A wire with seven sharp bends

A hard-walled strip of width 1 has mitred corners. Its centre line comes from infinity, turns 105° left at A, runs 2, turns 120° right at B, runs 2, turns 45° left at C, runs 1.5, turns 30° left at D, runs 1.5, turns 30° right at E, runs 3, turns 60° left at F, runs 2, turns 75° right at G, and goes on for ever. Bound the eigenvalues λₙ of −∇² below the continuum's edge π².

Bounds are rounded outwards (lower ones down, upper ones up). Gaps and binding energies come from the printed numbers.

A 60° sector of radius 2 fits into the outer corner at B, out to the inner corner. The first zero of J₃ is below 6.381, so λ₁ ≤ (6.381/2)² ≤ 10.18, too high to show binding.

Let the two leads start 1/4 beyond the first and last inner corners. Cut each lead off. A hard wall at the cut raises the levels. A Robin wall with the coefficient κ = √(t − ε), where t is that lead's threshold, can only lower any level that lies below the energy ε. With ε at the edge, finite elements (Lehmann–Goerisch from below, Ritz from above) bracket the count:

lead kept, in widths | Robin levels ≥ | hard levels ≤ | count | time
0 | 7.580, 8.770, 9.119, 9.871 | 7.812, 9.726, 9.943 | 2 to 3 | 0.6 s
1/2 | 7.687, 8.962, 9.282, 9.871 | 7.742, 9.410, 9.617, 9.969 | 3 | 0.6 s
3/2 | 7.712, 9.090, 9.388, 9.872 | 7.719, 9.165, 9.476, 9.913 | 3 | 0.7 s

Putting ε at each level gives the lower bounds below, and trial tails that decay at the rate κ give the upper ones. Binding is the edge minus the upper bound.

n | κ | lower | upper | binding/edge | gap/binding
1 | 1.467 | 7.7148 | 7.7161 | 21.8% | 0.060%
2 | 0.8621 | 9.1245 | 9.1257 | 7.54% | 0.16%
3 | 0.6645 | 9.42764 | 9.42778 | 4.48% | 0.032%

So exactly three levels lie below the edge. By the same method, a lone bend has its lowest level in [9.8597, 9.8599] at 30°, [9.8208, 9.8210] at 45°, [9.7195, 9.7199] at 60°, [9.5159, 9.5166] at 75°, [8.6429, 8.6454] at 105° and [7.9131, 7.9186] at 120°. So by the upper bounds λ₁ binds 1.10 times as strongly as the sharpest bend alone. The table gives the trial probabilities (uncertified).

n | AB | BC | CD | DE | EF | FG | both ends
1 | 52.6% | 37.9% | 0.5% | <0.1% | <0.1% | <0.1% | 9.0%
2 | 29.6% | 17.9% | 1.7% | 0.2% | <0.1% | <0.1% | 50.6%
3 | <0.1% | <0.1% | 0.1% | 0.4% | 14.4% | 48.5% | 36.6%